A Peierls distortion of the extended Hubbard model on a chain with four-rings and five sites per cell at n = 1

Spin-½ electrons move on an infinite one-dimensional lattice with sites A, B, C, D and E in each cell. Each cell's bonds, with the far end's cell offset in brackets, are of three types:
  α: A–C, B–C
  β: A–E, B–E
  γ: C–D, C–D(1)
Coordination numbers are 2 for A, B, D and E, and 4 for C.

  H = Σ_bonds [−t T_ij + V q_i q_j] + Σ_sites (U/2) q_i²,

with T_ij = Σ_σ (c†_iσ c_jσ + h.c.) and q_i = n_i − 1. Here t = 1, V = 3 and U = 8. There is n = 1 electron per site, and e is the ground-state energy per site. A static distortion multiplies t by 1 + u on C–D, and by 1 − u on C–D(1), at an elastic cost Ku² per site, with |u| ≤ 1. For which K does the minimum of Φ = e(u) + Ku² provably lie at u ≠ 0, and where?

Bounds on e, Φ and |u| are rounded outwards (lower ones down, upper ones up), and the limits on K down. Gaps come from the printed numbers.

Lower bounds come from Anderson's argument. In a symmetry-averaged state equivalent terms have equal means, so one cell of H has the same mean as any cluster operator h with the same total coefficient for each type of term. That mean is at least the lowest level of h over all particle numbers, or the sum of these if several clusters share h. The equivalent sites are A ~ B. At u ≠ 0 only the symmetries that keep the distortion count, so some types split. The coefficients are optimized on the sites A0 C0 D0 E0 (I) and C0 D0 C1 D1 (II), and then on C0 A1 B1 C1 D1 E1 C2 D2, there with T_ij and S_i·S_j allowed on further pairs (S_i the spin at i), in 6 s a point. Sites are named by position, so B1 is site B of cell 1. Upper bounds are from matrix-product states of bond dimension up to 56. The gap between the two is given relative to the energy 0.4994 that the undistorted trial state gains over uncorrelated sites, filled at random so as to minimize just the on-site terms. These have energy 0.

At u = 0, with sites numbered from 1 as listed, the coefficients on four sites round to
  h on I = −2 T_12 − 2 T_14 − 0.26 T_23 + 8 q_1² + 2.62 q_2² − 0.17 q_3² + 4 q_4² + 6 q_1 q_2 + 6 q_1 q_4 + 1.11 q_2 q_3.
  h on II = −0.12 T_12 − 0.87 T_14 − 0.75 T_34 + 1.31 q_1² + 0.07 q_3² + 0.58 q_2² + 3.59 q_4² + 1.06 q_1 q_2 + 2.45 q_1 q_4 + 1.38 q_3 q_4.
With 0, 1, 2, … electrons the lowest levels are about 27.56, 6.82, −1.13, −3.401, −3.396, −3.401, −1.13, 6.82, 27.56 on I; 10.44, 2.67, −0.45, −1.26, −1.371, −1.26, −0.45, 2.67, 10.44 on II. The proved minima give e ≥ [−3.4006 − 1.3708]/5 ≥ −0.9543. A separate certificate, not shown, has less rounded coefficients, and its own minima over all particle numbers give −0.9535.

At u = 0.5, the coefficients on four sites round to
  h on I = −2 T_12 − 2 T_14 − 0.5 T_23 + 8 q_1² + 3.32 q_2² − 0.44 q_3² + 4 q_4² + 6 q_1 q_2 + 6 q_1 q_4 + 1.19 q_2 q_3.
  h on II = −0.26 T_12 − 0.74 T_34 − 0.5 T_14 + 0.88 q_1² − 0.2 q_3² + 0.81 q_2² + 3.63 q_4² + 0.54 q_1 q_2 + 1.27 q_3 q_4 + 3 q_1 q_4.
The levels are about 28.07, 7.31, −0.90, −3.582, −3.578, −3.582, −0.90, 7.31, 28.07 on I; 9.93, 1.88, −0.24, −1.284, −1.285, −1.284, −0.24, 1.88, 9.93 on II. The proved minima give e ≥ [−3.5821 − 1.2855]/5 ≥ −0.9736. A separate certificate with less rounded coefficients gives −0.9728.

The table's other lower bounds, including all those on 8 sites, come from separate certificates that are not shown. Unless stated otherwise, what follows uses the better lower bound in each row.
u | lower bound, 4 sites | lower bound, 8 sites | upper bound | gap
0 | −0.9535 | −0.5162 | −0.4994 | 3.4%
0.1 | −0.9568 | −0.5193 | – | –
0.2 | −0.9540 | −0.5283 | −0.5164 | 2.4%
0.3 | −0.9557 | −0.5428 | −0.5342 | 1.7%
0.4 | −0.9620 | −0.5617 | −0.5557 | 1.2%
0.5 | −0.9728 | −0.5842 | −0.5799 | 0.86%
0.6 | −0.9866 | −0.6095 | −0.6064 | 0.62%
0.8 | −1.0201 | −0.6665 | −0.6645 | 0.40%
1 | −1.0629 | −0.7300 | – | –

The lattice distorts if some trial state has Φ below the lower bound at u = 0:
  u = 0.2: (−0.5162 + 0.5164)/0.2² proves it for K < 0.005
  u = 0.3: (−0.5162 + 0.5342)/0.3² proves it for K < 0.200
  u = 0.4: (−0.5162 + 0.5557)/0.4² proves it for K < 0.246
  u = 0.5: (−0.5162 + 0.5799)/0.5² proves it for K < 0.254
  u = 0.6: (−0.5162 + 0.6064)/0.6² proves it for K < 0.250
  u = 0.8: (−0.5162 + 0.6645)/0.8² proves it for K < 0.231
So u ≠ 0 for every K < 0.254. The bound from four sites would prove nothing. If the trial energy at u = 0 were exact, the limit would be 0.425.

A symmetry reverses u, and e is concave in u since H is linear in it. So between grid points e lies above the chords of the lower bounds. At K = 0.2 the best trial state has Φ ≤ −0.6645 + 0.2 × 0.8² ≤ −0.5365.
range of u | slope of the chord | Φ is at least | verdict
0 to 0.1 | −0.031 | −0.5175 | excluded
0.1 to 0.2 | −0.09 | −0.5203 | excluded
0.2 to 0.3 | −0.145 | −0.5248 | excluded
0.3 to 0.4 | −0.189 | −0.5297 | excluded
0.4 to 0.5 | −0.225 | −0.5342 | excluded
0.5 to 0.6 | −0.253 | −0.5375 | possible
0.6 to 0.8 | −0.285 | −0.5401 | possible
0.8 to 1 | −0.3175 | −0.5385 | possible
Solving for the crossings, and rounding outwards, leaves 0.55 ≤ |u| ≤ 0.9.

At K = 0.14, u = 0.8 gives Φ ≤ −0.5749, which leaves 0.76 ≤ |u| ≤ 1. At K = 0.4, u = 0.2 gives Φ ≤ −0.5004, which leaves |u| ≤ 0.38. At K = 1, u = 0 gives Φ ≤ −0.4994, which leaves |u| ≤ 0.16.